Energy bounds for the spin-½ XX chain with bonds from the substitution A → AB, B → AAAA

An infinite chain has spins Sₙ of length ½ (ħ = 1). A bond of type A adds 0.75 (SˣₙSˣₙ₊₁ + SʸₙSʸₙ₊₁) to H, and one of type B adds SˣₙSˣₙ₊₁ + SʸₙSʸₙ₊₁. The letters are those of the infinite word that A → AB, B → AAAA generates. Bound the ground-state energy per site, e.

Bounds are rounded outwards (lower ones down, upper ones up). Gaps come from the printed bounds.

The word begins ABAAAAABABABABABAAAAABAA. The letter counts transform by [[1, 4], [1, 0]], with leading eigenvalue (1 + √17)/2, so A and B have frequencies (7 − √17)/4 and (−3 + √17)/4. Counting longer words in the substituted ones gives theirs likewise. Share each term equally among the windows of three spins that hold it. H is the sum of the windows' operators, so e is at least the mean of their lowest levels.

bonds | frequency | operator | lowest level
AA | (5 − √17)/2 | 0.375 (Sˣ₁Sˣ₂ + Sʸ₁Sʸ₂) + 0.375 (Sˣ₂Sˣ₃ + Sʸ₂Sʸ₃) | −3√2/16 ≈ −0.2652
AB | (−3 + √17)/4 | 0.375 (Sˣ₁Sˣ₂ + Sʸ₁Sʸ₂) + 0.5 (Sˣ₂Sˣ₃ + Sʸ₂Sʸ₃) | −0.3125
BA | (−3 + √17)/4 | 0.5 (Sˣ₁Sˣ₂ + Sʸ₁Sʸ₂) + 0.375 (Sˣ₂Sˣ₃ + Sʸ₂Sʸ₃) | −0.3125

So e ≥ −0.2918.

On five spins equal shares give −0.2822. Shares may depend on the word, if they still add up along the chain. These optimized and rounded ones do better:

bonds | frequency | operator | lowest level
AAAA | (5 − √17)/4 | 0.1 (Sˣ₁Sˣ₂ + Sʸ₁Sʸ₂) + 0.3 (Sˣ₂Sˣ₃ + Sʸ₂Sʸ₃) + 0.25 (Sˣ₃Sˣ₄ + Sʸ₃Sʸ₄) + 0.1 (Sˣ₄Sˣ₅ + Sʸ₄Sʸ₅) | −(2 + √65)/40 ≈ −0.2516
AAAB | (5 − √17)/8 | 0.1 (Sˣ₁Sˣ₂ + Sʸ₁Sʸ₂) + 0.25 (Sˣ₂Sˣ₃ + Sʸ₂Sʸ₃) + 0.25 (Sˣ₃Sˣ₄ + Sʸ₃Sʸ₄) + 0.15 (Sˣ₄Sˣ₅ + Sʸ₄Sʸ₅) | −√101/40 ≈ −0.2512
AABA | (5 − √17)/8 | 0.15 (Sˣ₁Sˣ₂ + Sʸ₁Sʸ₂) + 0.25 (Sˣ₂Sˣ₃ + Sʸ₂Sʸ₃) + 0.35 (Sˣ₃Sˣ₄ + Sʸ₃Sʸ₄) + 0.15 (Sˣ₄Sˣ₅ + Sʸ₄Sʸ₅) | −(3 + √83)/40 ≈ −0.3028
ABAA | (5 − √17)/8 | 0.15 (Sˣ₁Sˣ₂ + Sʸ₁Sʸ₂) + 0.35 (Sˣ₂Sˣ₃ + Sʸ₂Sʸ₃) + 0.25 (Sˣ₃Sˣ₄ + Sʸ₃Sʸ₄) + 0.15 (Sˣ₄Sˣ₅ + Sʸ₄Sʸ₅) | −(3 + √83)/40 ≈ −0.3028
ABAB | (−11 + 3√17)/8 | 0.15 (Sˣ₁Sˣ₂ + Sʸ₁Sʸ₂) + 0.35 (Sˣ₂Sˣ₃ + Sʸ₂Sʸ₃) + 0.25 (Sˣ₃Sˣ₄ + Sʸ₃Sʸ₄) + 0.15 (Sˣ₄Sˣ₅ + Sʸ₄Sʸ₅) | −(3 + √83)/40 ≈ −0.3028
BAAA | (5 − √17)/8 | 0.15 (Sˣ₁Sˣ₂ + Sʸ₁Sʸ₂) + 0.25 (Sˣ₂Sˣ₃ + Sʸ₂Sʸ₃) + 0.2 (Sˣ₃Sˣ₄ + Sʸ₃Sʸ₄) + 0.1 (Sˣ₄Sˣ₅ + Sʸ₄Sʸ₅) | −0.2338
BABA | (−11 + 3√17)/8 | 0.15 (Sˣ₁Sˣ₂ + Sʸ₁Sʸ₂) + 0.2 (Sˣ₂Sˣ₃ + Sʸ₂Sʸ₃) + 0.35 (Sˣ₃Sˣ₄ + Sʸ₃Sʸ₄) + 0.15 (Sˣ₄Sˣ₅ + Sʸ₄Sʸ₅) | −(3 + √74)/40 ≈ −0.2901

So e ≥ −0.2762.

From above, cut the chain into blocks in symmetrized ground states, so that cut bonds average to zero. For example, open blocks have ground energies −0.375 for A, −0.500 for B, −0.839 for AAA, −0.952 for AAB, −0.901 for ABA and −1.068 for BAB. Optimized cuts give e ≤ −0.222 for blocks of up to 2 spins, −0.241 for 4, −0.249 for 6, −0.252 for 8, −0.255 for 10, −0.256 for 12 and −0.257 for 14. With up to six, the main blocks are AAAAB (27% of the spins), BABAB (26%) and BAAAA (23%). After 7 substitutions A and B become blocks of 622 and 984 spins that tile the chain with the frequencies of A and B. On them, matrix-product states of bond dimension 16 have energies of at most −164.99 and −258.74, so the mean energy over the mean length gives e ≤ −0.264.

In the optimized lower bounds below, each window may pass to the next any operator on their common spins, which can beat the shares printed above. A gap is the distance to −0.264, as a fraction of |e| ≈ 0.264.

spins | words | equal shares | gap | optimized | gap | time
3 | 3 | −0.2918 | 11% | −0.2918 | 11% | 0.07 s
4 | 5 | −0.307 | 16% | −0.2915 | 10% | 0.3 s
5 | 7 | −0.2822 | 6.9% | −0.276 | 4.5% | 0.5 s
6 | 10 | −0.289 | 9.5% | −0.276 | 4.5% | 2 s

Hence −0.276 ≤ e ≤ −0.264. The lower bound comes from the optimized windows of five spins in this table, by a separate certificate that is not printed.